Sums of squares for the gap of a qubit chain with a matrix-product ground state

On an infinite chain with the states |0⟩, |1⟩, Ω has amplitudes ⋯A(s₁)A(s₂)⋯, where
A(0) = [[1,3], [−1,−1]]
A(1) = [[1,0], [−1,2]]
In H = Σhᵢ, each h projects 3 adjacent sites on the kernel of their density matrix in Ω. Bound the bulk gap Δ.

All bounds are rounded outwards (lower ones down, upper ones up). The percentage width comes from the printed bounds, as does the percentage after “at least”, which is rounded down.

The entries of A(s₁)A(s₂)A(s₃) give the 3-site states that occur in Ω:
(1,1): −2|000⟩ − 2|001⟩ − 8|010⟩ − 8|011⟩ − 2|100⟩ − 2|101⟩ + |110⟩ + |111⟩
(1,2): −6|000⟩ − 12|010⟩ + 12|011⟩ + 6|101⟩ + 3|110⟩
(2,1): 2|000⟩ + 2|001⟩ + 2|010⟩ + 2|011⟩ + 2|100⟩ + 2|101⟩ − 7|110⟩ − 7|111⟩
(2,2): 2|000⟩ − 4|001⟩ + 2|010⟩ − 4|011⟩ − 4|100⟩ − 10|101⟩ − 13|110⟩ + 8|111⟩
They span 4 of 8 dimensions. Products of length 2 span all 2×2 matrices and 3 sites have exactly 4 zero-energy states. So on any longer stretch those differ only by their end indices, and Ω is the infinite chain's only one. The range of h is the orthogonal complement, spanned by these vectors:
|001⟩ − |100⟩
|000⟩ − |001⟩ − |100⟩ + |101⟩
4|000⟩ + 3|001⟩ − 2|010⟩ + 2|100⟩ + 2|111⟩
5|000⟩ − |001⟩ − 2|010⟩ + 2|011⟩ − 4|101⟩ + 2|110⟩ − 2|111⟩

The transfer map E(X) = ΣA(s)XA(s)ᵀ is [[2,3,3,9], [−2,1,−3,−3], [−2,−3,1,−3], [2,−1,−1,5]] on X₁₁,X₁₂,X₂₁,X₂₂. From (x − 4)(x − 8)(x² + 3x + 8) = 0 its top eigenvalue is λ = 8, with left eigenvector L = diag(1, 3) and right R = [[2,−1], [−1,2]]. The next in modulus is 4, so the correlation length is 1.44.

One site has density matrix [[5,−1], [−1,11]]/16. A single mode Σₓe^(ikx)(Oₓ − ⟨O⟩)Ω is orthogonal to Ω, so Δ is at most its energy f/S, where f and S are the Fourier sums over all x of ⟨O₀†HOₓ⟩ and of the connected Cₓ = ⟨O₀†Oₓ⟩. Leaving out each O that repeats a bound:
O | ⟨O⟩ | C₀, C₁, C₂ | f | k | S | Δ ≤
|0⟩⟨0| | 5/16 | 55/256, −9/256, −9/512 | 0.295 − 0.0319 cos k + 0.00228 cos 2k | 2π/3 | 61/208 | 1.06
|0⟩⟨1| | −1/16 | 175/256, 9/64, 225/2048 | 1.05 + 0.306 cos k − 0.0201 cos 2k | 0 | 665/512 | 1.03
|1⟩⟨0| | −1/16 | 79/256, 9/64, 225/2048 | 0.313 + 0.150 cos k + 0.166 cos 2k | 0 | 473/512 | 0.681
Optimizing a plane wave of one tensor B that replaces the A's on 1, 2, 3, 4, 5, 6 sites (4, 8, 16, 32, 64, 128 parameters, 0.09 s) gives Δ ≤ 0.3880, 0.3867, 0.38609, 0.38607, 0.38607, 0.38606 at k = 0.

A short certificate, checked exactly, is M = 0.5{h₁,h₂} + 0.5{h₂,h₃} + {h₁,h₃} + 0.2h₁ + 0.3h₂ + 0.23h₃ ≥ 0, with h² = h. The anticommutators have total weight 1 at each distance up to 2, as in H², and farther terms commute and have products ≥ 0. So the translates of M add up to at most H² − 0.27H, and Δ ≥ 0.27.

Lower bounds. Let εₘ be the least nonzero level of m consecutive terms with open ends. Terms more than 2 apart commute, so their products are ≥ 0, and ‖h‖ ≤ 1. Squaring the block and adding its translates, as Knabe did, then gives Δ ≥ (mεₘ − 2²)/(m − 2), which no length below makes positive. More flexibly, a semidefinite program makes Σᵢⱼhᵢhⱼ/(m − |i − j|) − γΣhᵢ/m + Y⊗1 − 1⊗Y ≥ 0 on the block, where Y acts on the excited states of m − 1 terms, within each class of strings that they connect. Over all translates Y cancels and only distant products are missing, so H² ≥ γH and Δ ≥ γ.
m | largest matrix | εₘ ≥ | unknowns in Y | γ | seconds
3 | 32 | 0.4908 | 78 | 0.357 | 0.03
4 | 64 | 0.5044 | 406 | 0.3824 | 0.1
5 | 128 | 0.4814 | 1830 | 0.38535 | 2
6 | 256 | 0.4580 | – | not run | 0.05
7 | 512 | 0.4497 | – | not run | 0.3

What mattered at m = 5. Each version of that inequality is limited by a worst block state (uncertified), whose products at distance 0, 1, … add up to about the best γ, in units of its energy. With Y = 0 it has 15, 29, 12, 29, 15% of its energy on successive terms, whereas Y forces equal shares.
version | products by distance | γ
Y = 0 | 1.000, −0.485, −0.211, 0.002, 0.0001 | 0.306
no products beyond distance 2 | 1.000, −0.373, −0.260 | 0.367
full | 1.000, −0.355, −0.264, 0.004, 0.001 | 0.38535

So 0.38535 ≤ Δ ≤ 0.38606, a width of 0.18% of the upper bound. The level ε₇ exceeds Δ by at least 16%. A ring of 14 sites has gap 0.386 (uncertified).